Stability against breakup of a biexciton with hole masses 3 and 1 and electron masses 10 and 1.5 in a plane

Four point charges move in a continuous plane, with H = Σ pᵢ²/2mᵢ + Σᵢ<ⱼ qᵢqⱼ/rᵢⱼ and ħ = 1. Particles 1 to 4 have charges −1, +1, −1, +1 and masses 10, 3, 1.5, 1. E is the bottom of the spectrum, at zero total momentum. Labels such as 12 name groups of particles. Is there a bound state, and by how much?

All bounds are rounded outwards (lower ones down, upper ones up), with T and the required −V rounded up. Percentages come from the printed numbers and, except the first trial function's, are rounded down.

By the HVZ theorem the continuum starts at the lowest breakup into two fragments. A trial energy proves binding only against lower bounds on those. A fragment with no attraction counts as 0, and a pair with attraction −g/r and ν = 1/mᵢ + 1/mⱼ has −2g²/ν. Triples are bounded below by a verified local energy (Barta) or by their pairs. Upper bounds come from Gaussians or from their own breakups. Rounded outwards:
12: g = 1, ν = 13/30, energy [−4.6154, −4.6153]
14: g = 1, ν = 1.1, energy [−1.8182, −1.8181]
23: g = 1, ν = 1, energy −2
34: g = 1, ν = 5/3, energy −1.2
123: [−4.6270, −4.6153], not shown to be below its pair 12
124: [−4.6232, −4.6153], not shown to be below its pair 12
134: [−1.8662, −1.8562], at least 2.0% below its pair 14
234: [−2.0168, −2.0079], at least 0.39% below its pair 23

The breakups are:
fragments | their charges | energy
12 + 34 | 0, 0 | [−5.8154, −5.8153]
124 + 3 | +1, −1 | [−4.6232, −4.6153]
123 + 4 | −1, +1 | [−4.6270, −4.6153]
14 + 23 | 0, 0 | [−3.8182, −3.8181]
234 + 1 | +1, −1 | [−2.0168, −2.0079]
134 + 2 | −1, +1 | [−1.8662, −1.8562]
13 + 24 | −2, +2 | 0
The lowest is 12 + 34.

A first trial function is exp(−Σ aᵢⱼrᵢⱼ²), with a₁₂ = 8.4, a₁₄ = 0.0087, a₂₃ = 0.011, a₃₄ = 0.56 and the rest zero. Its kinetic energy is Σaν ≈ (8.4 × 13/30 + 0.0087 × 1.1 + 0.011 × 1 + 0.56 × 5/3) ≈ 4.59. Each ⟨1/r⟩ is √(2π/Ω), where Ω is the pair's resistance in a network of conductances aᵢⱼ: Ω₁₂ = 0.1190, Ω₁₃ = 51.14, Ω₁₄ = 51.35, Ω₂₃ = 51.13, Ω₂₄ = 51.34, Ω₃₄ = 1.770. The potential energy is −7.266 + 0.3505 − 0.3498 − 0.3506 + 0.3498 − 1.884 ≈ −9.15. The total, about −4.56, is 22% short of −5.8154.

Sums of such Gaussians, with every aᵢⱼ locally optimized as a random search adds terms, under a growing cap on their widths, give in ball arithmetic the upper bounds U. Margins are relative, and rounded down.
Gaussians | U | margin below −5.8154 | seconds
1 | −4.55 | −21.8% | 0.07
3 | −5.50 | −5.43% | 0.3
8 | −5.77 | −0.781% | 0.7
20 | −5.8112 | −0.0723% | 1.4
60 | −5.8425 | 0.466% | 2.7
200 | −5.8470 | 0.543% | 8.9
With one Gaussian, this search's gain over the function above is lost in the rounding.

U first passes −5.8154 with 60 Gaussians. The system is bound, by at least 0.0316. A separate splitting of H into triples gives E ≥ −6.371, so the binding energy is at most 0.556.

In the last trial state (⟨1/r⟩ is rounded so as to raise the energy, and ⟨r⟩ is uncertified):
pairs | qᵢqⱼ | ⟨1/r⟩ | ⟨r⟩ | ⟨r⟩ of the pair alone
12 | −1 | 9.0088 | 0.226 | 0.217
13 | +1 | 1.0618 | 1.86 | –
14 | −1 | 1.1802 | 1.89 | 0.550
23 | −1 | 1.2163 | 1.86 | 0.500
24 | +1 | 1.0387 | 1.91 | –
34 | −1 | 2.3890 | 0.830 | 0.833
Its potential energy is thus V ≤ −11.693, and its kinetic energy is found to be T ≤ 10.393/m₁ + 10.310/m₂ + 0.85207/m₃ + 0.80326/m₄. For other masses the same state, best dilated, gives E ≤ −V²/(4T). That proves binding if it's below each breakup whose fragments don't have opposite charges, since a 1/r tail binds any that do. For example:
change | T | E ≤ | those breakups ≥ | verdict
m₁ × 0.8 | 6.1071 | −5.597 | −5.564 (12 + 34) | bound
m₁ × 1.25 | 5.6395 | −6.061 | −6.039 (12 + 34) | bound
m₂ × 0.8 | 6.7065 | −5.096 | −5.071 (12 + 34) | bound
m₂ × 1.25 | 5.1600 | −6.624 | −6.655 (12 + 34) | undecided
m₃ × 0.8 | 5.9893 | −5.707 | −5.707 (12 + 34) | undecided
m₃ × 1.25 | 5.7337 | −5.961 | −5.920 (12 + 34) | bound
m₄ × 0.8 | 6.0481 | −5.651 | −5.659 (12 + 34) | undecided
m₄ × 1.25 | 5.6867 | −6.010 | −5.980 (12 + 34) | bound
At the original masses it's enough that −V ≥ 11.663 > √(4 × 5.8473 × 5.8154). The repulsions add up to at most 2.101 and can only raise thresholds, so they could all be 1.4% stronger.